Raising a 2-RDM bound without knowing the answer: 12 electrons in 9 orbitals of pyruvic acid with its C2–C4 bond stretched to 2.70 Å

Pyruvic acid (C₃H₄O₃, SMILES CC(=O)C(=O)O, with its heavy atoms numbered from the left), with its C2–C4 bond stretched from 1.54 to 2.70 Å. Bond lengths in Å: C1–C2 1.50; C2–O3, C4–O5 1.20. We keep 12 electrons in 9 localized RHF/6-31G orbitals, and freeze the other 34. Filled in the mean field: 1 = σ(C1–C2), 2 = sp(O5), 3 = sp(O6), 4 = σ(C2–C4), 5 = p(O6), 6 = π(C4–O5). Empty: 7 = π*(C4–O5), 8 = σ*(O3–C2–C4), 9 = σ*(C1–C2).

H = Σ h_pq E_pq + ½ Σ (pq|rs)(E_pq E_rs − δ_qr E_ps), where E_pq = a_p†a_q + b_p†b_q, and a and b annihilate up and down electrons. Our bounds are for this finite model, defined by these rounded integrals, with h_pq = h_qp, (pq|rs) = (qp|rs) = (rs|pq) and all others zero. Repulsion integrals under 12 were replaced by their mean field. All energies are in millihartree.
h11 = −3300, h22 = −4447, h33 = −4591, h44 = −3696, h55 = −4384, h66 = −4222, h77 = −3910, h88 = −3183, h99 = −2257, h12 = 3, h14 = −10, h16 = 1, h18 = 12, h19 = 156, h23 = −7, h24 = 11, h28 = −17, h34 = −72, h36 = 2, h38 = 65, h45 = −1, h46 = 1, h48 = −368, h49 = −127, h56 = −34, h57 = 81, h67 = 77, h78 = 2, h79 = −5, h89 = −298
(11|11) = 686, (11|22) = 140, (11|33) = 141, (11|44) = 303, (11|55) = 140, (11|66) = 154, (11|77) = 169, (11|88) = 377, (11|99) = 615, (22|22) = 875, (22|33) = 192, (22|44) = 237, (22|55) = 219, (22|66) = 620, (22|77) = 443, (22|88) = 227, (22|99) = 140, (33|33) = 896, (33|44) = 257, (33|55) = 688, (33|66) = 232, (33|77) = 333, (33|88) = 226, (33|99) = 139, (44|44) = 485, (44|55) = 271, (44|66) = 303, (44|77) = 392, (44|88) = 406, (44|99) = 285, (55|55) = 719, (55|66) = 266, (55|77) = 372, (55|88) = 232, (55|99) = 139, (66|66) = 615, (66|77) = 498, (66|88) = 259, (66|99) = 153, (77|77) = 548, (77|88) = 307, (77|99) = 167, (88|88) = 447, (88|99) = 350, (99|99) = 611
(14|14) = 23, (18|18) = 26, (19|19) = 142, (26|26) = 79, (27|27) = 41, (35|35) = 80, (47|47) = 37, (48|48) = 131, (49|49) = 21, (57|57) = 56, (67|67) = 139, (78|78) = 17, (89|89) = 25
(11|14) = −32, (11|18) = 27, (11|19) = −48, (11|28) = −14, (11|48) = −106, (11|49) = −45, (11|67) = 14, (11|89) = −35, (22|28) = 41, (22|48) = 51, (22|49) = 14, (22|56) = −32, (22|57) = 50, (22|67) = −194, (22|89) = 26, (33|19) = −12, (33|34) = 13, (33|38) = −28, (33|48) = 50, (33|49) = 20, (33|57) = −125, (33|67) = 51, (33|89) = 19, (44|14) = 28, (44|18) = −19, (44|19) = −42, (44|28) = −14, (44|48) = 70, (44|49) = 31, (44|56) = 20, (44|57) = 36, (44|67) = 74, (44|89) = 23, (55|38) = −19, (55|48) = 62, (55|49) = 22, (55|57) = −117, (55|67) = 56, (55|89) = 21, (66|28) = 16, (66|48) = 81, (66|49) = 23, (66|56) = −14, (66|57) = 57, (66|67) = −113, (66|89) = 30, (77|14) = 15, (77|19) = −13, (77|24) = −13, (77|48) = 125, (77|49) = 37, (77|56) = 13, (77|57) = 46, (77|67) = 27, (77|89) = 36, (88|14) = 22, (88|18) = −15, (88|19) = −80, (88|28) = −13, (88|48) = −32, (88|49) = 18, (88|57) = 21, (88|67) = 35, (88|89) = −12, (99|14) = −37, (99|18) = 24, (99|28) = −12, (99|48) = −89, (99|49) = −48, (99|67) = 13, (99|89) = −33
(14|18) = −21, (14|19) = −26, (14|89) = 12, (18|89) = −16, (19|48) = 37, (19|49) = −22, (19|89) = 14, (26|27) = −54, (28|67) = −13, (35|37) = −28, (46|47) = 20, (46|78) = 13, (47|68) = 12, (47|78) = 24, (48|49) = 24, (48|57) = 18, (48|67) = 35, (48|89) = 30, (56|67) = 29

We want a good lower bound on the energy E of the lowest singlet, and will compare with a trial state only at the end. The variational 2-RDM (two-electron reduced density matrix) lower bound, or bootstrap, is a semidefinite program. Its unknowns are the one- and two-body moments (expectation values), and it minimizes ⟨H⟩ under conditions that the true state meets. The moments that it finds, the minimizer, need not be those of any state. They can be taken real, and averaged over spin rotations. We start with the sum rules ⟨N⟩ = 12, ⟨E_pq N⟩ = 12⟨E_pq⟩ and ⟨S²⟩ = 0, and with ⟨O†O⟩ ≥ 0 for every O that removes two electrons (the P condition), adds two (Q) or moves one (G). At each step we try further conditions, going on to larger ones, up to a limit, if none gains much. We shortlist them by their results, and from that list keep the cheapest that gains at least nine tenths as much as the best.

For orbital 1, say, α1 = a1†a1, β1 = b1†b1, α1′ = 1 − α1, n1 = E11, m1 = 2 − n1, S1 is its spin, and z1, s1 and d1 project on zero, single and double occupation. Numbers are computed in floating point unless they are called proved. Proved bounds are rounded outwards. Unproved energies and gains can be off by 1 in their last digit, as we round them so that they add up. Working uses the printed numbers, an expectation value given without working uses the unrounded moments, and a 0 may be a small number rounded.

Step 1. P, Q and G give −28796.311. We show a few of the moments, rounded, in units of 10⁻⁴.
moment | meaning | minimizer
m4 | holes in σ(C2–C4) | 1100
n8 | electrons in σ*(O3–C2–C4) | 1053
n7 | electrons in π*(C4–O5) | 741
m4n8 | holes in σ(C2–C4) times electrons in σ*(O3–C2–C4) | 1904
m6n7 | holes in π(C4–O5) times electrons in π*(C4–O5) | 1226
m4n7 | holes in σ(C2–C4) times electrons in π*(C4–O5) | 579
S4·S8 | spin correlation of σ(C2–C4) and σ*(O3–C2–C4) | −76
S6·S7 | spin correlation of π(C4–O5) and π*(C4–O5) | −68
S8·S9 | spin correlation of σ*(O3–C2–C4) and σ*(C1–C2) | −51
E84² | a pair from σ(C2–C4) to σ*(O3–C2–C4) | −3783
E76² | a pair from π(C4–O5) to π*(C4–O5) | −3124
E91² | a pair from σ(C1–C2) to σ*(C1–C2) | −1507

Erdahl's T1 condition is ⟨O†O + OO†⟩ ≥ 0 for any sum O of products of three annihilators. The three-body terms cancel. T2 is like T1, but for products of a creator followed by two annihilators. The negative eigenvalues of the whole T1 matrix, over spin orbitals, add up to −1781 in those units, with most weight on products of the orbitals 467 (12%), 189 (10%), 478 (8%) and 468 (7%). Those of T2 add up to −10249, led by 8†67 (4%), 7†48 (3%), 7†67 (3%) and 6†48 (3%).

To find the numbered tests, we scan thousands of simple inequalities at the minimizer, and pick a few that it breaks, favouring short ones with a large estimated gain.

(1) An odd number of electrons in σ(C1–C2), σ*(O3–C2–C4) and σ*(C1–C2) leaves a net spin. With Y = m1 − n8 − n9 + 1 and T = S1 + S8 + S9, Y + 2Tz is odd, so its square is at least 1, and averaging over rotations gives 3Y² + 4T² ≥ 3.
⟨Y²⟩ = ⟨1 + 3 m1 − n8 − n9 + 2 z1 + 2 d8 + 2 d9 − 2 m1n8 − 2 m1n9 + 2 n8n9⟩ = 10000 + 3(156) − 1053 − 221 + 2(68) + 2(424) + 2(68) − 2(150) − 2(281) + 2(139) = 9730
⟨T²⟩ = ⟨¾ s1 + ¾ s8 + ¾ s9 + 2 S1·S8 + 2 S1·S9 + 2 S8·S9⟩ = ¾(21) + ¾(205) + ¾(84) + 2(6) + 2(−17) + 2(−51) = 108.5
⟨3Y² + 4T² − 3⟩ = 3(9730) + 4(108.5) − 30000 = −376, which is impossible.

(2) This tests the amplitude for moving two electrons from σ(C2–C4) and π*(C4–O5) to π(C4–O5) and σ*(O3–C2–C4) with the T1 operators u = b4a6a7, v = a4a6b7 and w = a6b6a8, writing (u,v) for ⟨u†v + vu†⟩.
(u,u) = ⟨β4α6α7 + β4′α6′α7′⟩ = ⟨½ n7 + ¼ m4m6 − ¼ m4n7 − ¼ m6n7 − ⅓ S4·S6 − ⅓ S4·S7 + ⅓ S6·S7⟩ = ½(741) + ¼(408) − ¼(579) − ¼(1226) − ⅓(−50) − ⅓(38) + ⅓(−68) ≈ 2.6
(v,v) = ⟨α4α6β7 + α4′α6′β7′⟩ = ⟨½ n7 + ¼ m4m6 − ¼ m4n7 − ¼ m6n7 + ⅓ S4·S6 − ⅓ S4·S7 − ⅓ S6·S7⟩ = ½(741) + ¼(408) − ¼(579) − ¼(1226) + ⅓(−50) − ⅓(38) − ⅓(−68) ≈ 14.6
(w,w) = ⟨α6β6α8 + α6′β6′α8′⟩ = ⟨½ n8 + z6 − ½ m6n8⟩ = ½(1053) + 269 − ½(436) = 577.5
(u,v) = ⟨−a4†b7†b4a7⟩ = ⟨⅔ S4·S7⟩ = ⅔(38) ≈ 25.3
(u,w) = ⟨−a8†b6†b4a7⟩ = ⟨−⅓ E64E87 − ⅙ E84E67⟩ = −⅓(−582) − ⅙(280) ≈ 147
(v,w) = ⟨a8†b6†b7a4⟩ = ⟨⅙ E64E87 + ⅓ E84E67⟩ = ⅙(−582) + ⅓(280) ≈ −3.7
For O = 5u − 2v − w, (O,O) = 25(2.6) + 4(14.6) + 577.5 − 20(25.3) − 10(147) + 4(−3.7) ≈ −1290, which is impossible.

Braces limit O to some orbitals. Three sets in braces give the orbitals for each of O's three factors. Doublet or quartet limits O to that spin. We can ask that a few orbitals have a positive reduced density matrix, with only the electron numbers and spins that the other orbitals can complete. Its higher moments are new unknowns, shared with any other condition on those orbitals.
A condition's cost is its number of Lagrange multipliers: one for an equation or inequality, and r(r + 1)/2 for each spin block with r rows, which makes 10044 for P, Q and G. Its least eigenvalue is that of its matrix at the current minimizer, in the moments' units, with a row for each distinct product of operators. Its gain is the rise in the bound when we add it and solve again. A density matrix has a row for each allowed state. Higher moments are chosen to make the least eigenvalue as large as possible, even where kept conditions share them.
To search for good orbitals for a type of condition, we estimate the gains of many choices, solve with up to three of the most promising, and list the best. Other candidates may just take the orbitals of a numbered test. In all we solve with 14 conditions, and list 10.
condition | cost | least eigenvalue | gain
(1) alone | 1 | – | 0.129
T1 on {6}{4,6}{7,8} | 24 | −49 | 0.466
T2 on {1,9} | 39 | −1.4 | 0.009
density matrix of {4,6,7} | 105 | −4.2 | 1.090
density matrix of {1,8,9} | 105 | −1.7 | 0.524
density matrices of {1,4,7}, {4,6,7} and {4,7,8} | 315 | −6.2 | 1.392
density matrices of all pairs | 540 | −5.0 | 0.079
density matrix of {4,6,7,8} | 902 | −2.5 | 2.504
quartet T2 on {4,6,7,8,9} | 1275 | −76 | 2.346
T2 on {1,4,7,8}†{6,7}{4,6,7,9} | 1386 | −71 | 1.363
We keep the density matrix of {4,6,7,8}, and the bound rises to −28793.807.

Step 2. From here on we mostly pick moments that have changed a lot, or that a test below depends on.
moment | meaning | last minimizer | minimizer
m1 | holes in σ(C1–C2) | 156 | 153
m1n8 | holes in σ(C1–C2) times electrons in σ*(O3–C2–C4) | 150 | 164
m6n8 | holes in π(C4–O5) times electrons in σ*(O3–C2–C4) | 436 | 234
n7n8 | electrons in π*(C4–O5) times electrons in σ*(O3–C2–C4) | 578 | 318
E75 | an electron from p(O6) to π*(C4–O5) | 203 | 247

The negative eigenvalues of T1 add up to −1204, led by 478 (14%), 189 (11%), 169 (9%) and 469 (5%). Those of T2 add up to −6085, led by 4†19 (3%), 6†48 (3%), 7†19 (2%) and 7†67 (2%).

(3) An odd number of electrons in σ(C1–C2), σ*(O3–C2–C4) and σ*(C1–C2) leaves a net spin. With Y = m1 − n8 − n9 + 1 and T = S1 + 2 S2 + S8 + S9, Y + 2Tz is odd, so 3Y² + 4T² ≥ 3.
⟨Y²⟩ = ⟨1 + 3 m1 − n8 − n9 + 2 z1 + 2 d8 + 2 d9 − 2 m1n8 − 2 m1n9 + 2 n8n9⟩ = 10000 + 3(153) − 1024 − 214 + 2(67) + 2(403) + 2(68) − 2(164) − 2(274) + 2(162) = 9745
⟨T²⟩ = ⟨¾ s1 + 3 s2 + ¾ s8 + ¾ s9 + 4 S1·S2 + 2 S1·S8 + 2 S1·S9 + 4 S2·S8 + 4 S2·S9 + 2 S8·S9⟩ = ¾(18) + 3(8) + ¾(218) + ¾(78) + 4(0) + 2(7) + 2(−15) + 4(−7) + 4(0) + 2(−48) = 119.5
⟨3Y² + 4T² − 3⟩ = 3(9745) + 4(119.5) − 30000 = −287, which is impossible.

(4) This tests the amplitude for moving an electron from σ*(O3–C2–C4) to σ*(C1–C2) with the T1 operators u = a1b8a9 and v = a1a8b8.
(u,u) = ⟨α1β8α9 + α1′β8′α9′⟩ = ⟨½ m1 − ¼ m1n8 − ¼ m1n9 + ¼ n8n9 − ⅓ S1·S8 + ⅓ S1·S9 − ⅓ S8·S9⟩ = ½(153) − ¼(164) − ¼(274) + ¼(162) − ⅓(7) + ⅓(−15) − ⅓(−48) ≈ 16.2
(v,v) = ⟨α1α8β8 + α1′α8′β8′⟩ = ⟨½ m1 + d8 − ½ m1n8⟩ = ½(153) + 403 − ½(164) = 397.5
(u,v) = ⟨a9†a8α1′ − a9†a8β8⟩ = ⟨−½ n8E98 + ⅙ E98m1 + ⅙ E91E18⟩ = −½(246) + ⅙(15) + ⅙(28) ≈ −116
For O = 4u + v, (O,O) = 16(16.2) + 397.5 + 8(−116) ≈ −271, which is impossible.

T2′ extends T2 by letting each of its two squares add its own single annihilators, on any of the same orbitals, to O.
We solve with 21 conditions, and list 12. From a long list like this one we also drop some at random, but never the best of all.
condition | cost | least eigenvalue | gain
T1 on {1}{8}{8,9} | 7 | −19 | 0.147
density matrices of {1,4,8}, {1,4,9}, {1,8,9} and {4,8,9} | 420 | −2.2 | 0.946
T2 on {1,8,9} | 423 | −16 | 0.122
density matrix of {1,4,8,9} | 902 | −0.88 | 1.346
density matrix of {1,2,8,9} | 902 | −0.65 | 0.576
quartet T2 on {4,6,7,8,9} | 1275 | −27 | 0.238
T2 on {1,4,7,8}†{1,9}{1,4,8,9} | 1386 | −26 | 0.593
density matrices of {1,2,8,9} and {1,4,8,9} | 1804 | −0.88 | 1.365
quartet T2 on {1,4,6,7,8,9} | 4095 | −43 | 1.171
T1 on {1,2,4,5,7,8,9} | 6958 | −31 | 1.209
T2′ on {1,4,6,7,8,9}†{1,4,8}{4,7,8,9} | 10263 | −59 | 1.507
T2′ on {2,4,5,6,7} | 10455 | −19 | 0.524
The last addition has cut the gain of quartet T2 on {4,6,7,8,9} from 2.346 to 0.238. We keep the density matrices of {1,2,8,9} and {1,4,8,9}, and the bound rises to −28792.442.

We stop here, as the program now has too many unknowns.

How much is still missing? The bound has risen by 3.869, while the sum of T2's negative eigenvalues, in units of 10⁻³, has gone from −1025 to −376. But that sum can't see what T2 itself misses, so a small one doesn't mean a small gap. To know, we need an upper bound.
A configuration lists the number of electrons in each orbital. The upper bound comes from a trial state, here the lowest singlet eigenvector, at −28789.896. Its main configurations, with their weights rounded down, are 222222000 90.6%, 222022020 3.4%, 222220200 2.0%, 222121110 0.70%, 222122010 0.53%, 222022011 0.49%. So the gap was 6.415 and is now 2.546, with 60% of it closed.

These two additions cost 2706. Leaving out each addition in turn would lose 2.717 and 1.365. For comparison, P, Q and G would leave 1.865 with all of T1 at a cost of 32490, or 0.133 with all of T2′ at a cost of 332028.

For the conditions that we kept, the Lagrange multipliers write H as a constant plus terms with nonnegative expectation values (a sum-of-squares certificate, too long to print). Rounding them and the trial state, checking in exact arithmetic and rounding the result outwards proves −28792.443 ≤ E ≤ −28789.896.
Evaluating the certificate in the trial state shows where the remaining gap is, rounded so as to add up: 0.150 in P, 0.295 in Q, 1.342 in G, 0.604 in the density matrix of {4,6,7,8} and 0.155 in the density matrices of {1,2,8,9} and {1,4,8,9}.